An acceptor in a cubic valence band without spin–orbit coupling under uniaxial strain

The Luttinger parameters are γ₁ = 1, γ₂ = 0.2 and γ₃ = 0.35. With spin-1 matrices J, in effective atomic units, H = 0.9p² − 0.6Σ_a p_a²J_a² − 1.05Σ_(a<b) p_ap_b(J_aJ_b + J_bJ_a) − 0.25J_z² − 1/r. Enclose E, the lowest level with F_z = L_z + J_z ≡ 0 mod 4 and even parity, in the 3D continuum.

Bounds, including intermediate ones, are rounded outwards (lower ones down, upper ones up); even an exact value may get a small safety margin. Gaps and percentages come from the printed numbers.

The bands' inverse masses are 0.6 and 1.8 along [001], and 0.3 and 2.4 along [111]. At p = 0 the states J_z = 1, 0, −1 have energies −0.25, 0 and −0.25, so the lowest edge is E₀ = −0.25. The kinetic energy is ½p·Gp for a 9×9 matrix G, whose symmetric choice has eigenvalues −0.45 (×3), 0.75 (×2), 1.65 (×3) and 3.9. The momenta commute, so 0.6iε_abc J_c can be added to G_ab for free, which makes them 0.15 (×5), 1.05 (×3) and 5.1.

The kinetic energy is at least 0.0745p², and the sector's lowest Coulomb level has n = 1, so E ≥ −1/(2·0.149·1²) − 0.25 ≥ −3.6058. From above, the trial function e^(−λr) with nℓ, m, spin = 1s, 0, 0 has ⟨H⟩ = 0.5λ² − λ, and λ = 1 gives E ≤ −0.5.

To prove E ≥ ε, show that H − ε has no negative eigenvalue. For a share t of the kinetic energy, write H − ε = [t(p² + λ²)/2 − 1/r] + W. The bracket is diagonal in the Sturmians, which are Coulomb functions with the common exponent λ and ⟨1/r⟩ = 1. Its entries are tλn − 1, with n = radial nodes + ℓ + 1, so only the first few are negative. W is a sum of squares ‖Xψ‖². Projecting each Xψ on a few Sturmians can only lower it, and leaves a finite matrix (Bazley–Fox).

Take t = 0.14, λ = 4.7 and ε = −1.7964, so that W = ½p·(G − 0.14)p + diag(0.0001, 0.2501, 0.0001). Drop the last term, which is positive. Let c₁ to c₁₀ be ψ's coefficients on (nℓ, m, spin) = (1s, 0, 0), (2s, 0, 0), (3s, 0, 0), (3d, 1, −1), (3d, 0, 0), (3d, −1, 1), (4s, 0, 0), (4d, 1, −1), (4d, 0, 0), (4d, −1, 1). The bracket is nonnegative on all others, and on these it gives
  −0.342c₁² + 0.316c₂² + 0.974c₃² + 0.974c₄² + 0.974c₅² + 0.974c₆² + 1.632c₇² + 1.632c₈² + 1.632c₉² + 1.632c₁₀².
Projected on n ≤ 3, the term in p·(G − t)p adds
  1.819(c₁ + (√2/3)c₂ − (√3/3)c₃ + (35√2/43)c₄ − (40√6/129)c₅ + (35√2/43)c₆ − (1/3)c₇ + (35√3/129)c₈ − (40/129)c₉ + (35√3/129)c₁₀)²
  + 2.021(c₂ − (√2/2)c₇ + (35√6/86)c₈ − (20√2/43)c₉ + (35√6/86)c₁₀)²
  + 0.5791(c₄ − 1.260c₅ − 0.1444c₆ + (√6/6)c₈ − 0.5145c₉ − 0.05895c₁₀)²
  + 1.584(c₅ − 0.5272c₆ + (√6/6)c₉ − 0.2152c₁₀)²
  + 0.1267(c₆ + (√6/6)c₁₀)²
  + 0.4826(c₈ − 1.260c₉ − 0.1444c₁₀)²
  + 1.320(c₉ − 0.5272c₁₀)²
  + 0.1056(c₁₀)².
The sum has the diagonal 1.48, 2.74, 1.58, 3.96, 4.53, 3.96, 2.84, 4.62, 5.18, 4.62. Eliminating c₁₀ down to c₁ gives the pivots 4.62, 4.02, 3.12, 2.00, 3.58, 3.00, 2.23, 1.11, 0.899, 0.0061. With no negative pivots, E ≥ −1.7964.

Now every square is projected on n ≤ N + 1 and ℓ ≤ max ℓ + 1. The upper bound is Rayleigh–Ritz's on n ≤ N, with its own λ, and both are checked in interval arithmetic.
N | max ℓ | functions | λ | t | lower | upper | gap/binding | seconds, given λ
1 | 0 | 1 | 4.5 | 0.14 | −1.69 | −0.50 | 1.5 | 0.1
2 | 1 | 2 | 4 | 0.14 | −1.66 | −0.50 | 1.5 | 0.1
3 | 2 | 6 | 3.5 | 0.148 | −1.23 | −0.89 | 0.44 | 0.1
5 | 4 | 21 | 3.5 | 0.13 | −1.088 | −0.984 | 0.13 | 0.1
7 | 5 | 43 | 3.5 | 0.13 | −1.056 | −0.995 | 0.079 | 0.2
10 | 6 | 112 | 4 | 0.097 | −1.034 | −1.0158 | 0.024 | 0.2
14 | 7 | 192 | 5 | 0.062 | −1.0282 | −1.0174 | 0.014 | 0.2
20 | 8 | 468 | 6 | 0.043 | −1.0241 | −1.0214 | 0.0035 | 1
24 | 9 | 600 | 6 | 0.042 | −1.0238 | −1.0215 | 0.0030 | 2
The binding energy obeys 0.7715 ≤ E₀ − E ≤ 0.7738, and relative gaps use its lower end. The earlier lower bounds fall short of the best upper one by 335% (G's least eigenvalue) and 100% (the worked projection).

Keeping only the lowest angular momenta, at N = 14 and the same λ, with t searched afresh:
max ℓ | its weight in ψ at N = 24 (uncertified) | lower | upper
0 | 0.7465 | −1.63 | −0.49
2 | 0.2170 | −1.15 | −0.92
4 | 0.0308 | −1.045 | −0.998

The best Ritz function's moments (uncertified), with the first trial's in brackets, are ⟨1/r⟩ ≈ 1.93 (1.00), ⟨r⟩ ≈ 0.869 (1.50), ⟨p²⟩ ≈ 6.06 (1.00) and ⟨J_z²⟩ ≈ 0.226 (0).

Other levels, bounded the same way:
sector | level | lower | upper | level − E ≥ | ≤
F_z ≡ 1 mod 4, even | 1 | −1.2011 | −1.1989 | −0.1796 | −0.1751
F_z ≡ 1 mod 4, odd | 1 | −0.52570 | −0.52535 | 0.49580 | 0.49845
F_z ≡ 0 mod 4, odd | 1 | −0.6134 | −0.6107 | 0.4081 | 0.4131

Varying the coefficient of J_z²:
coefficient of J_z² | E₀ | binding at least | at most
0 | 0 | 0.9697 | 0.9720
−0.125 | −0.125 | 0.8694 | 0.8719
−0.25 | −0.25 | 0.7715 | 0.7738
−0.5 | −0.5 | 0.5831 | 0.5865
−1 | −1 | 0.2471 | 0.2537